The shared proton in the enol of 2-fluoromalonaldehyde

In the enol of 2-fluoromalonaldehyde (SMILES O=C/C(F)=C\O), let x be the part of the nuclei's displacement that changes sign when the proton moves from one O to the other, and y the accompanying part that does not, in mass-weighted units of 0.415 and 0.665 √u Å. In cm⁻¹, on the whole plane,

H = −97.9 ∂²/∂x² − 38.1 ∂²/∂y² + V(x) + 3830(y − x²)², V = −3056x² + 1772x⁴.

The surface was fitted to MP2/def2-TZVP energies near the valley, for |x| ≤ 1 (rms error 80 cm⁻¹); the rounded numbers define H. With other modes frozen and an approximate barrier, its splittings can be far from the molecule's. Bound the lowest levels that are even and odd in x, E₀ and E₁, and δ = E₁ − E₀. All claims are about this model, not about experiment.

Bounds, including intermediate ones, derived ones and any figure marked "at least", are rounded outwards (lower ones down, upper ones up). Percentages and values of δ come from the printed numbers.

The valley y = x² has minima of −1317.6 at x = ±0.929. At each x, the motion in y is an oscillator with ground energy √(38.1·3830) ≥ 381.998. Replacing it by that number lowers H (Brattsev and Epstein's form of the Born–Oppenheimer bound). The remaining −97.9 d²/dx² + V has certified levels above −649.671 and −579.176, so E₀ and E₁ are at least −267.673 and −197.178.

The same oscillator state, f(x)exp(−a(y − x²)²/2) with a = √(3830/38.1), gives Born and Huang's upper bounds. Its dependence on x adds 2·97.9·ax² ≤ 1963.2x² to V, and the levels are at most 473.014 and 937.668. Holding the Gaussian at y = 0.36 instead turns V into 496.368 − 5813.6x² + 5602x⁴, and gives 233.629 and 408.234.

For a convergent lower bound, set aside 0.2 of the spring as a fixed oscillator:

3830(y − x²)² = 766(y − 0.36)² + 3064S² − (766/0.8)(x² − 0.36)², S = y − 0.36 − (x² − 0.36)/0.8.

V plus the negative term is about −24762.72 + 6592.9x² + 814.5(x² − 5.5)². So H is two oscillators, with quanta 1606.8 and 341.67, plus squares. Bazley and Fox's S² ≥ SPS, with P the projector on products of N states in x, of one parity, and L in y, and the like for the other square, leaves a finite matrix. The upper ends are Ritz values in (N + 1) × (L + 1) states. Past 8 × 6, each row is the tightest on E₀ of three sizes tried.

N × L | E₀ | E₁ | δ | time
3 × 2 | [−13614, 114] | [−11889, 220] | [−12003, 13834] | 20 ms
4 × 3 | [−9954, 94] | [−8360, 197] | [−8454, 10151] | 20 ms
6 × 4 | [−3276, 88] | [−1715, 189] | [−1803, 3465] | 30 ms
8 × 6 | [85.44, 86.29] | [185.74, 186.73] | [99.4, 101.3] | 40 ms
11 × 8 | [86.065, 86.139] | [186.518, 186.581] | [100.37, 100.52] | 70 ms
11 × 14 | [86.12209, 86.12260] | [186.56877, 186.56925] | [100.44617, 100.44716] | 200 ms

This passes the adiabatic lower bound at 8 × 6. Relative to the zero-point energy 1400, that bound is off by 25%, Born and Huang's by 28% and the fixed Gaussian's by 11%. For this model of the enol of 2-fluoromalonaldehyde, the best bounds above give 100.44617 ≤ δ ≤ 100.44716. Differences of one-sided bounds are not bounds: the valley alone gives δ ≈ 70.495 (too low), Born and Huang's state gives δ ≈ 464.654 (too high) and the fixed Gaussian gives δ ≈ 174.605 (too high). E₀ lies below the saddle's energy plus the zero-point energy in y, by at least 290.

Gaps and ratios use the printed bounds unless stated. Intermediate decimals and uncertified values are each rounded from full precision.